A waveguide of width 5 with two bulges

x | 0 | 4 | 6 | 12 | 14 | 17 | 21 | 23 | 27
ceiling | 5 | 4 | 8 | 7 | 4 | 3 | 3 | 5 | 2
floor | 0 | 1 | 2 | 1 | 0 | 0 | −1 | −2 | −3

Two hard walls run straight between these heights, and level beyond them. Bound the eigenvalues λₙ of −∇² below the continuum.

Bounds are rounded outwards (lower ones down, upper ones up), and all levels with the potential V are rounded down. Gaps and percentages come from the printed numbers, and those over 300% keep two significant digits.

The continuum's edge is π²/25 = 0.3947842. A cross-section of width w costs at least V = π²/w², so the lowest level of −f″ + Vf is a lower bound. Trial states f(x) times the local transverse ground state instead see W = V + (π²(a² + ab + b²)/3 + (a − b)²/4)/w², where a and b are the floor's and ceiling's slopes. So every level of −f″ + Wf is an upper bound (Born–Huang).

x | w | a, b | Ww²
0 to 4 | 5 to 3 | 1/4, −1/4 | 49π²/48 + 1/16 = 10.14
4 to 6 | 3 to 6 | 1/2, 2 | 11π²/4 + 9/16 = 27.70
6 to 12 | 6 | −1/6, −1/6 | 37π²/36 = 10.14
12 to 14 | 6 to 4 | −1/2, −3/2 | 25π²/12 + 1/4 = 20.81
14 to 17 | 4 to 3 | 0, −1/3 | 28π²/27 + 1/36 = 10.26
17 to 21 | 3 to 4 | −1/4, 0 | 49π²/48 + 1/64 = 10.09
21 to 23 | 4 to 7 | −1/2, 1 | 5π²/4 + 9/16 = 12.90
23 to 27 | 7 to 5 | −1/4, −3/4 | 61π²/48 + 1/16 = 12.61

At the energy edge − κ², the solution that decays on the left starts with f′/f = κ. By Sturm, a level lies lower exactly if f has a node or ends with f′/f < −κ. In unit steps, integrate with each step's least V at κ = 0.25, and with its largest W at κ = 0. The integration carries unrounded values.

to x | w there | least V | f′/f | largest W | f′/f
1 | 9/2 | 0.395 | 0.250 | 0.501 | 0.102
2 | 4 | 0.487 | 0.321 | 0.634 | 0.296
3 | 7/2 | 0.617 | 0.449 | 0.828 | 0.536
4 | 3 | 0.806 | 0.619 | 1.126 | 0.787
5 | 9/2 | 0.487 | 0.482 | 3.078 | 1.595
6 | 6 | 0.274 | 0.284 | 1.368 | 1.053
7 | 6 | 0.274 | 0.174 | 0.282 | 0.447
8 | 6 | 0.274 | 0.097 | 0.282 | 0.225
9 | 6 | 0.274 | 0.035 | 0.282 | 0.087
10 | 6 | 0.274 | −0.024 | 0.282 | −0.028
11 | 6 | 0.274 | −0.085 | 0.282 | −0.150
12 | 6 | 0.274 | −0.158 | 0.282 | −0.316
13 | 5 | 0.274 | −0.259 | 0.832 | 0.093
14 | 4 | 0.395 | −0.265 | 1.301 | 0.744
15 | 11/3 | 0.617 | −0.007 | 0.763 | 0.645
16 | 10/3 | 0.734 | 0.351 | 0.924 | 0.707
17 | 3 | 0.888 | 0.634 | 1.140 | 0.833
18 | 13/4 | 0.934 | 0.744 | 1.121 | 0.849
19 | 7/2 | 0.806 | 0.702 | 0.955 | 0.770
20 | 15/4 | 0.702 | 0.634 | 0.824 | 0.684
21 | 4 | 0.617 | 0.566 | 0.718 | 0.603
22 | 11/2 | 0.326 | 0.357 | 0.806 | 0.631
23 | 7 | 0.201 | 0.160 | 0.426 | 0.408
24 | 13/2 | 0.201 | 0.020 | 0.298 | 0.217
25 | 6 | 0.234 | −0.080 | 0.350 | 0.140
26 | 11/2 | 0.274 | −0.152 | 0.417 | 0.142
27 | 5 | 0.326 | −0.186 | 0.504 | 0.218

The first ends above −0.25 with no node, so no level is below 0.3322. The second fails to show binding. These and finer steps give these levels, where with V only the first is a bound:

step | levels with V | with W
1 | 0.3378, 0.3409 | unbound
1/4 | 0.3514, 0.3563 | unbound
1/32 | 0.3547, 0.3620 | unbound

Cutting off a lead 1.5 widths down with a Robin wall of coefficient κ leaves a tail that costs at least its threshold minus κ². So λₙ is at least the smaller of that and the cut region's n-th level, which finite elements bound by Lehmann–Goerisch. The same functions, with tails that decay at the rate κ, give upper bounds. Binding is the edge minus the upper bound.

n | κ | lower | upper | binding/edge | gap/binding
1 | 0.03467 | 0.3935755 | 0.3935803 | 0.30% | 0.40%

Neumann cuts at x = 0 and 27 leave level 2 at or above 0.4002, so exactly one level lies below the edge. Of the binding energy of λ₁, in steps of 1/32, V gives 3300%, and W gives nothing. The stepped V also has one spurious level.